Enclosing the natural occupation numbers of 1,4-azaborine

1,4-Azaborine, C₄H₆BN, is the planar ring NH–CH–CH–BH–CH–CH, numbered 1 to 6 in that order. The ring atoms lie on a circle in the yz plane, with z pointing from its centre to N1 and numbers increasing from +z towards +y, and outside bonds are radial. Its bonds, and their symmetric copies, are N1–C2 = 1.36, C2–C3 = 1.37, C3–B4 = 1.53, N–H = 1.01, C–H = 1.09 and B–H = 1.19 Å. Ĥ is the Coulomb Hamiltonian of 6 π electrons (36 more are frozen) in 6 orbitals: π₁² π₂² π₃² of Hartree–Fock (RHF) in cc-pVDZ, and the 3 virtual π combinations closest to the STO-3G space. Its rounded integrals define a finite-basis problem, not the continuum one. Energies are in mEh, with totals counted from E(RHF) = −234.116 Eh. The Fock levels are π₁ −572 (58% on N1), π₂ −350 (28% each on C2 and C6), π₃ −321 (27% each on C3 and C5), π₄ 222 (44% on B4), π₅ 265 (28% each on C3 and C5) and π₆ 465 (37% on B4). Percentages are uncertified weights of orbitals on atoms and, below, of vectors in excitations i → a of the RHF determinant (only the largest are listed).

ψ is the lowest of 95 ¹A₁ states (in C₂v), and n₁ ≥ … ≥ n₆ are the eigenvalues of its spin-summed one-electron density matrix. Given sharp floors L under its energy and β under the next level, bound them from the energies E and occupations of trial states φ: configuration interaction truncated by excitation rank. Bounds are rounded outwards. Widths are taken from the printed bounds; other table entries, intermediate steps and diagnostics use unrounded values.

As an exception, sums of occupations come from their rounded bounds. The margin (±) from Weyl's inequality is rounded up.

The second ¹A₁ level (73% π₃ → π₄), rounded down, is β = 240. A verified Cholesky factorization of Ĥ − β plus a rank-one term proves that only ψ lies below it (this step needs the whole matrix, and is not timed below). A converged Temple bound gives L ≈ −48.782. By Eckart, the angle between φ and ψ has sin²θ ≤ (E − L)/(β − L). Half of any orbital's occupation is a probability, sin²α, and no measurement separates two states by more than their angle, so α moves by at most θ. By min–max this holds for each n_k.

CISD lies 1.5235 above L, so θ ≤ arcsin √(1.5235/288.782) ≈ 0.07270. Its n₄ = 0.0551 has α = 0.1668, so ψ's lies between 2 sin²(0.1668 − θ) and 2 sin²(0.1668 + θ), in [0.017, 0.113]. Its n₃ = 1.9464 has α = 1.4064, so ψ's lies between 2 sin²(1.4064 − θ) and 2 sin²(1.4064 + θ), in [1.889, 1.984]. Weyl's inequality with the trace distance gives only n₄ = 0.0551 ± 0.146, which does not even prove it positive. The last column divides by the uncertified true n₄ = 0.0596.
φ | dimension | ms to find φ | E − L | θ ≤ | true θ (uncertified) | n₃ of φ | of ψ | n₄ of φ | of ψ | width/n₄
RHF | 1 | <0.1 | 48.8 | 0.424 | 0.24 | 2 | [1.662, 2] | 0 | [0, 0.338] | 5.7
CISD | 31 | 0.4 | 1.52 | 0.0727 | 0.032 | 1.9464 | [1.889, 1.984] | 0.0551 | [0.017, 0.113] | 1.6
CISDT | 64 | 0.6 | 1.09 | 0.0615 | 0.026 | 1.9456 | [1.898, 1.979] | 0.0560 | [0.022, 0.104] | 1.4
CISDTQ | 89 | 0.8 | 0.00475 | 0.00406 | 0.0014 | 1.9422 | [1.9394, 1.9450] | 0.0596 | [0.0568, 0.0624] | 0.094
CISDTQ5 | 94 | 0.8 | 0.00194 | 0.00260 | 0.00081 | 1.9422 | [1.9404, 1.9440] | 0.0596 | [0.0578, 0.0614] | 0.060

With CISDTQ5's θ ≤ 0.00260:
occupation | φ's natural orbital | in φ | α | in ψ
n₁ | 90% π₁ | 1.9855 | 1.4855 | [1.9845, 1.9864]
n₂ | 90% π₃ | 1.9567 | 1.4232 | [1.9552, 1.9583]
n₃ | 100% π₂ | 1.9422 | 1.4000 | [1.9404, 1.9440]
n₄ | 100% π₅ | 0.0596 | 0.1734 | [0.0578, 0.0614]
n₅ | 72% π₄ | 0.0458 | 0.1520 | [0.0442, 0.0474]
n₆ | 72% π₆ | 0.0102 | 0.0715 | [0.0094, 0.0110]

The weak occupations, from n₄ on, add up to [0.1114, 0.1198], while 6 less the others gives [0.1113, 0.1199]. Between 0.02 and 1.98, a common rule for choosing active orbitals, lie n₂ to n₅, and provably no others. Lowering L by 0.1 would widen n₄ to [0.047, 0.073], by 1 to [0.026, 0.106] and by 10 to [0, 0.245].